Grand potential of free fermions on the dice lattice with two types of bond at T = 1

The infinite dice lattice has sites A, B and C in each cell (r₁,r₂). With a bare letter meaning cell 0, the bonds of type 1 are the translates of A–B, A–B(−1,0), A–B(0,−1), B–C and B–C(−1,0); those of type 2 are the translates of B–C(0,−1). Spinless fermions hop with the one-particle matrix h, whose elements are −2 on type 1 and −1 on type 2, with site energies 1 on A and −1 on B, C measured from the chemical potential. With Boltzmann's constant 1, bound W = −1/6 − T ln 2 − Ω, where Ω is the grand potential per site.

Bounds are rounded outwards (lower ones down, upper ones up), and the gaps between them come from the printed numbers. The factor by which the site weights grow is rounded up to a multiple of 1/2.

Over h's eigenvalues ε, Ω = ⟨ε⟩/2 − T⟨ln 2cosh(ε/2T)⟩. So W is the mean of g(x) = ln cosh((1/2)√x) over the spectrum of x = h². As a sum of T ln(1 + x/ν²) over Matsubara frequencies ν, g has derivatives of alternating sign. The absolute entries of h map the site weights (3, 4, 3) to (27, 37, 23), at most 19/2 times as much, so x ≤ 361/4.

Summing the squares in a row of hᵏ gives the diagonal of h²ᵏ.
At A, h²: 3×2² + 1² = 13; h⁴: 13² + 8² + 2×6² + 8×4² + 2² = 437; h⁶: 2×72² + 68² + 2×28² + 24² + 2×16² + 13² + 4×12² + 8² + 2×6² + 8×4² + 2² = 18661; h⁸: 437² + 320² + 2×270² + 2×236² + 4×220² + 2×192² + 118² + 4×72² + 2×60² + 4×56² + 3×52² + 2×48² + 4×32² + 8×24² + 3×16² + 2×12² + 4×8² = 895029.
At B, h²: 5×2² + 2×1² = 22; h⁴: 22² + 2×8² + 4×6² + 2×4² + 2² = 792; h⁶: 2×72² + 2×70² + 68² + 48² + 40² + 2×28² + 2×24² + 2×20² + 6×16² + 6×12² + 4×10² + 2×6² = 35088; h⁸: 792² + 2×440² + 4×368² + 2×192² + 128² + 4×96² + 2×72² + 3×64² + 2×60² + 2×56² + 52² + 2×48² + 4×36² + 2×32² + 2×24² + 5×16² + 4×8² = 1736496.
At C, h²: 2×2² + 2×1² = 10; h⁴: 10² + 8² + 2×6² + 6×4² + 6×2² = 356; h⁶: 2×70² + 48² + 28² + 24² + 2×20² + 2×16² + 4×12² + 8² + 8×6² + 2×4² + 2² = 15740.

For k = 0, 1, …, the moments mₖ = ⟨xᵏ⟩ begin 1, 15, 1585/3, 23163, 3412417/3, 179475025/3, 9887036257/3, 563334916721/3. The means of (361/4 − x)xᵏ begin 301/4, 9905/12, 294229/12, 11435861/12, 171327479/4, 8414112999/4.

A Gauss, Radau or Lobatto rule replaces the spectrum by a few weighted nodes with the same moments up to order K, fixing none, one or both ends of x's range as nodes. The others are the roots of a polynomial that is orthogonal under the weight which vanishes at those ends. The rule integrates a Hermite interpolant of g, whose remainder has one sign, so rules with a node at 0 give lower bounds and the others upper bounds.
K = 1: Lobatto gives (301/361) g(0) + (60/361) g(361/4), so W ≥ 0.674.
   Gauss gives g(15), so W ≤ 1.264.
K = 2: Radau gives (182/317) g(0) + (135/317) g(317/9), so W ≥ 0.969.
   Radau gives 0.949155 g(1415/129) + 0.05084 g(361/4) ≈ 0.9478 + 0.2063, so W ≤ 1.155.
K = 3: Lobatto gives 0.5259 g(0) + 0.45895 g(29.705) + 0.015145 g(361/4) ≈ 0 + 0.9345 + 0.0614, so W ≥ 0.995.
   Gauss, from the roots of 1365x² − 68571x + 307390, gives 0.7512 g(4.976) + 0.2488 g(45.26) ≈ 0.394 + 0.665, so W ≤ 1.059.
K = 4: Radau, from the roots of 153695x² − 10854675x + 144989956, gives 0.4371 g(0) + 0.4214 g(17.89) + 0.14148 g(52.737) ≈ 0 + 0.6052 + 0.4157, so W ≥ 1.020.
   Radau, from the roots of x² − 44.231x + 159.34, gives 0.7036 g(3.956) + 0.29075 g(40.275) + 0.005612 g(361/4) ≈ 0.302 + 0.722 + 0.023, so W ≤ 1.047.

Gaps are relative to the last row's midpoint, W ≈ 1.03, and some odd K are skipped.
K | W ≥ | W ≤ | gap/W
5 | 1.0240 | 1.0336 | 0.93%
6 | 1.0273 | 1.0316 | 0.42%
7 | 1.0278 | 1.0294 | 0.16%
8 | 1.02835 | 1.02908 | 0.071%
10 | 1.02852 | 1.02866 | 0.014%
12 | 1.028556 | 1.028580 | 0.0023%
14 | 1.0285631 | 1.0285678 | 0.00046%
16 | 1.02856470 | 1.02856562 | 8.9×10⁻⁵%
These rules and 20 exact moments took 0.2 s. The high-temperature series begins with about 1.8750 − 2.7517 + 8.0427 − 29.974 ≈ −22.81, with growing terms. At K = 8, knowing only x ≤ 361/2 gives W ≤ 1.02924, and having no ceiling W ≤ 1.02940, which multiply the gap by 1.2 and 1.4.

Now reverse the hopping's sign on the bond A–B and its translates.
At A, h²: 3×2² + 1² = 13; h⁴: 13² + 6² + 8×4² + 2×2² = 341; h⁶: 60² + 56² + 48² + 16² + 13² + 3×12² + 6² + 11×4² + 2×2² = 10117.
At B, h²: 5×2² + 2×1² = 22; h⁴: 22² + 2×6² + 2×4² + 3×2² = 600; h⁶: 60² + 56² + 54² + 48² + 46² + 40² + 32² + 16² + 5×12² + 2×10² + 3×8² + 6² + 5×4² + 3×2² = 18192.
At C, h²: 2×2² + 2×1² = 10; h⁴: 10² + 6² + 6×4² + 7×2² = 260; h⁶: 54² + 46² + 32² + 28² + 4×12² + 8² + 6×6² + 4×4² + 3×2² = 7772.
The moments become 1, 15, 1201/3, 12027, 1159105/3, 38867665/3, …, first differing at m₂. With the same K for both models, it takes K = 3 to prove that this lowers Ω, by W ≥ 1.075 against the old bound, W ≤ 1.059.